The 1sσ level of NeN¹⁶⁺ at R = 0.6 bohr

An electron in ℝ³ has H = −½Δ − 10/r_A − 7/r_B in atomic units, with A and B fixed 0.6 apart. In ξ = (r_A+r_B)/0.6 and η = (r_B−r_A)/0.6, 1sσ has axial angular momentum m = 0, no node in ξ and no node in η. We enclose the 1sσ eigenvalue E.

Bounds are rounded outwards (lower ones down, upper ones up). Gaps and percentages come from the printed numbers, unless stated otherwise.

At R = 0 the level is the 1s state of charge 17, at −289/2. At large R, 1sσ becomes A's n = 1 parabolic state with n₁ = 0, n₂ = 0, at −50. The multipole series −50 − 7/R estimates −61.67, without proof.

With E = −(50/9)p², 2r_Ar_B(H−E) splits into
X = −∂(ξ²−1)∂ + p²(ξ²−1) − 10.2ξ on ξ > 1 and Y = −∂(1−η²)∂ + p²(1−η²) − 1.8η on |η| < 1.
Let α be X's lowest eigenvalue, and β Y's lowest. Both grow with p, and they cancel at the p of 1sσ. So any p and λ with α ≥ λ ≥ −β prove E ≥ −(50/9)p², and the reverse inequalities prove the reverse.

For a lower bound take p = 3.35 and λ = −4.05, and put ν = 10.2/2p = 102/67 and x = 6.7(ξ−1). Expand in Laguerre functions, f = e^(−x/2) Σ cₖLₖ(x). X is the diagonal 13.4(k+1/2) − ν(ν−1) − 10.2, plus D†D with D = x d/dx + x/2 − 35/67. D†D is a sum of squares that link neighbouring k. Dropping the squares that reach k ≥ 2 can only lower X + 4.05. It leaves a diagonal tail ≥ 26.5 and this form, exact in the proof and rounded here:
−0.2453c₀² + 13.15c₁² + (0.5224c₀ + c₁)².
Gaussian elimination, here and below on the exact form, gives the pivots 0.0276 (c₀), 4.27 (c₁). Each negative one counts an eigenvalue under λ, and with no negative pivot, α ≥ −4.05.

On series Σ (2l+1)uₗPₗ(η) of Legendre polynomials, Y − 4.05 has the form Σ [(2l+1)(l²+l−5.85)uₗ² + 1.8(l+1)(uₗ−uₗ₊₁)² + 11.2225(l+1)(l+2)(uₗ−uₗ₊₂)²/(2l+3)]. Dropping the squares that reach l ≥ 6 leaves a tail ≥ 36.15 and this symmetric 6×6 band matrix:
l | diagonal | to l+1 | to l+2 | pivot
0 | 3.432 | −1.8 | −7.482 | 3.43
1 | 7.317 | −3.6 | −13.47 | 6.37
2 | 36.47 | −5.4 | −19.24 | 11.3
3 | 94.06 | −7.2 | −24.94 | 25.4
4 | 162.8 | −9 | – | 55.2
5 | 299.6 | – | – | 226
With no negative pivot, β ≥ 4.05 and E ≥ −(50/9)(3.35)² ≥ −62.4.

For an upper bound keep every square, but set the coefficients with k ≥ 2 or l ≥ 6 to zero, which can only raise α and β. At p = 3.32, λ = −4.1 and ν = 255/166, X + 4.1 gives
−0.2836c₀² + 13.00c₁² + (0.5361c₀ + c₁)² + (−0.4639c₁)²,
which is about −1.0 at (c₀, c₁) = (15, −1), so α < −4.1. Y − 4.1 gives Σ [(2l+1)(l²+l−5.9)uₗ² + 1.8(l+1)(uₗ−uₗ₊₁)² + 11.0224(l+1)(l+2)(uₗ−uₗ₊₂)²/(2l+3)], which is about −14 at (u₀, u₁, u₂, u₃, u₄, u₅) = (19, 12, 6, 2, 1, 0). So β < 4.1 and E < −61.2.

Keeping N Laguerre and L Legendre terms, and tuning p, gives these bounds on E. The spreads are the distances between the two bounds on α, and on β, at the true p.
N | L | α spread | β spread | lower | upper | gap/(−E) | time
0 | 0 | – | – | −196 | none | – | 5 ms
2 | 2 | 0.0003 | 6 | −164 | −51 | 183% | 6 ms
2 | 4 | 0.0003 | 1 | −73.9 | −61.0 | 21% | 6 ms
2 | 6 | 0.0003 | 0.02 | −61.93 | −61.77 | 0.26% | 6 ms
2 | 8 | 0.0003 | 7×10⁻⁵ | −61.7871 | −61.7838 | 0.0053% | 7 ms
3 | 10 | 3×10⁻⁶ | 1×10⁻⁷ | −61.784241 | −61.784217 | 3.9×10⁻⁵% | 6 ms
4 | 10 | 5×10⁻⁸ | 1×10⁻⁷ | −61.7842220 | −61.7842205 | 2.4×10⁻⁶% | 6 ms
The first row, with no squares, solves 2p + 5.1/p − 26.01/p² = 12. With long cuts but one whole group of squares omitted, the bound is −157 without p²(1−η²) (154% too low), −65.6 without 1.8(1−η) (6.2% too low) and −63.8 without D†D (3.3% too low). The estimate −61.67 was 0.18% too high.

Uncertified, the eigenfunctions of X and Y for 1sσ have ⟨ξ⟩ = 1.161, ⟨ξ²⟩ = 1.375, ⟨η⟩ = 0.820 and ⟨η²⟩ = 0.710. So ⟨1/r_A⟩ = (10/3)(1.161 + 0.820)/(1.375 − 0.710) = 9.93, ⟨1/r_B⟩ = (10/3)(1.161 − 0.820)/(1.375 − 0.710) = 1.71. Their unrounded values give ⟨−½Δ⟩ = 49.5 and, by the virial theorem, dE/dR = 20.

Changing the number of ξ nodes from 0, cuts that reach a gap of 0.01% before rounding give:
level | ξ, η nodes | p | N | L | E
1sσ | 0, 0 | 3.3 | 2 | 8 | [−61.788, −61.783]
2sσ | 1, 0 | 1.9 | 4 | 6 | [−20.419, −20.418]
3sσ | 2, 0 | 1.4 | 5 | 5 | [−10.615, −10.614]
4sσ | 3, 0 | 1.1 | 6 | 5 | [−6.5420, −6.5417]
5sσ | 4, 0 | 0.89 | 10 | 5 | [−4.4407, −4.4406]
Written as −289/(2(n−δ)²), their midpoints have the quantum defects δ ≈ −0.529, −0.660, −0.690, −0.700 and −0.704.